Completing the square for He₂H₃⁶⁺ as an uneven chain

Nuclei 1–5, of charges 1, 2, 1, 2, 1, are fixed on the z axis at 0, 0.9, 1.5, 2.1 and 3. An electron in ℝ³, at distances r₁, …, r₅ from them, has H = −½Δ − 1/r₁ − 2/r₂ − 1/r₃ − 2/r₄ − 1/r₅ in atomic units. We bound its ground energy E from below by an inequality that holds point by point.

Bounds are rounded outwards (lower ones down, upper ones up). Gaps, and the percentages of them closed, come from the printed numbers.

For any real vector field F, ‖∇ψ + Fψ‖² ≥ 0 shows that E is at least the infimum of W = V + ½div F − ½|F|², V being H's potential. With unit vectors uᵢ pointing away from the nuclei, div uᵢ = 2/rᵢ. So F = u₁ + 2u₂ + u₃ + 2u₄ + u₅ cancels V exactly, but reaches |F| = 7 far away and proves only E ≥ −24.5.

The point group D∞h makes the sites within {1,5} and {2,4} equivalent. The distances are
site | to 1 | to 2 | to 3 | to 4 | to 5
1 | 0 | 0.9 | 1.5 | 2.1 | 3
2 | 0.9 | 0 | 0.6 | 1.2 | 2.1
3 | 1.5 | 0.6 | 0 | 0.6 | 1.5

Keep those cusps but let F = Σ fᵢuᵢ weaken with tᵢ = rᵢ/(rᵢ + 1.2). Then V + ½div F = Σ [(fᵢ − Zᵢ)/rᵢ + ½uᵢ·∇fᵢ], Zᵢ being the charges. Tuning the coefficients, and then searching among round ones nearby, gives
f₁ = 1 − 2t₁ − 4t₁² − t₁t₂ − 2.5t₁t₃ − t₁t₄ + 2t₁t₅,
f₂ = 2 − 3t₂ + t₂² + t₂t₁ + 3t₂t₃ + 3t₂t₄ + 1.5t₂t₅,
f₃ = 1 − 3t₃ − 0.5t₃² − 0.5t₃(t₁+t₅) + 2.5t₃(t₂+t₄),
and the others by symmetry. Far away every t is 1, so Σ fᵢ = 2×(−7.5) + 2×8.5 + 1.5 = 3.5 and W = −6.125. At some nearer points, in floating point, with W from the two rounded columns before it:
point | all tᵢ | all fᵢ | V + ½div F | ½F² | W
midway 2–3 | 0.50 0.20 0.20 0.43 0.60 | −0.96 2.10 0.58 1.99 −1.72 | −6.227 | 0.038 | −6.265
midway 1–2 | 0.27 0.27 0.47 0.58 0.68 | −0.02 2.46 0.26 2.51 −3.21 | −4.044 | 2.104 | −6.148
midway 1–3 | 0.38 0.11 0.38 0.53 0.65 | −0.48 2.14 0.19 2.13 −2.55 | −4.026 | 2.833 | −6.859
midway 1–4 | 0.47 0.11 0.27 0.47 0.62 | −0.81 2.08 0.39 1.97 −1.97 | −6.128 | 0.385 | −6.513
1.2 beyond 1, seen from the centroid | 0.50 0.64 0.69 0.73 0.78 | −1.77 4.28 0.61 4.38 −4.61 | −2.060 | 4.175 | −6.235
At a nucleus W stays finite, but can depend on the direction of approach: −6.30 ± 0.90 at 1, −7.44 ± 0.11 at 2 and −7.52 at 3. The lowest value that a search finds is −7.586, at the distances 0.22, 1.1, 1.7, 2.3, 3.2 from the nuclei. Points prove nothing between them, so interval arithmetic covers space, up to symmetry, with about 5000 boxes, and proves W ≥ −7.59 in all of them and beyond. Hence E ≥ −7.59.

W is concave in the coefficients, so tuning them is a convex problem. The proved floors below come from unrounded coefficients, tuned with a penalty on their size and a margin far away to spare boxes; the last column is the optimum without those, on sample points and uncertified. If ten million boxes give no proof, the penalty is raised, and the table counts only the last try. Gaps are measured from the top of −7.3127 ≤ E ≤ −7.3085, which 20 Sturmian shells give in 0.3 s.
terms in fᵢ | coefficients | E ≥ | gap/(−E) | boxes | time | optimum
tᵢ | 3 | −8.37 | 15% | 1000 | 0.4 s | −8.36
up to tᵢ² | 6 | −7.99 | 9.3% | 1000 | 0.4 s | −7.98
up to tᵢ⁴ | 12 | −7.68 | 5.1% | 10000 | 0.7 s | −7.65
up to tᵢ², tᵢtⱼ | 16 | −7.399 | 1.2% | 30000 | 1.3 s | −7.354
up to tᵢ³, tᵢtⱼ | 19 | −7.347 | 0.53% | 100000 | 1.6 s | −7.326
up to tᵢ⁴, tᵢtⱼ, tᵢ²tⱼ, tᵢtⱼ² | 42 | −7.327 | 0.25% | 200000 | 3.3 s | −7.313

From the optimum −7.98, two more powers of tᵢ close 49% of the gap, and the products tᵢtⱼ instead close 93%. Leaving out one product and its symmetric partners lowers the optimum −7.354 to −7.433 for t₂t₃ (0.6 apart), −7.396 for t₁t₃ (1.5 apart), −7.393 for t₁t₂ (0.9 apart) and −7.371 for t₁t₄ (2.1 apart), but widens the fourth row's optimal gap by under a fifth for t₁t₅ (3 apart) or t₂t₄ (1.2 apart).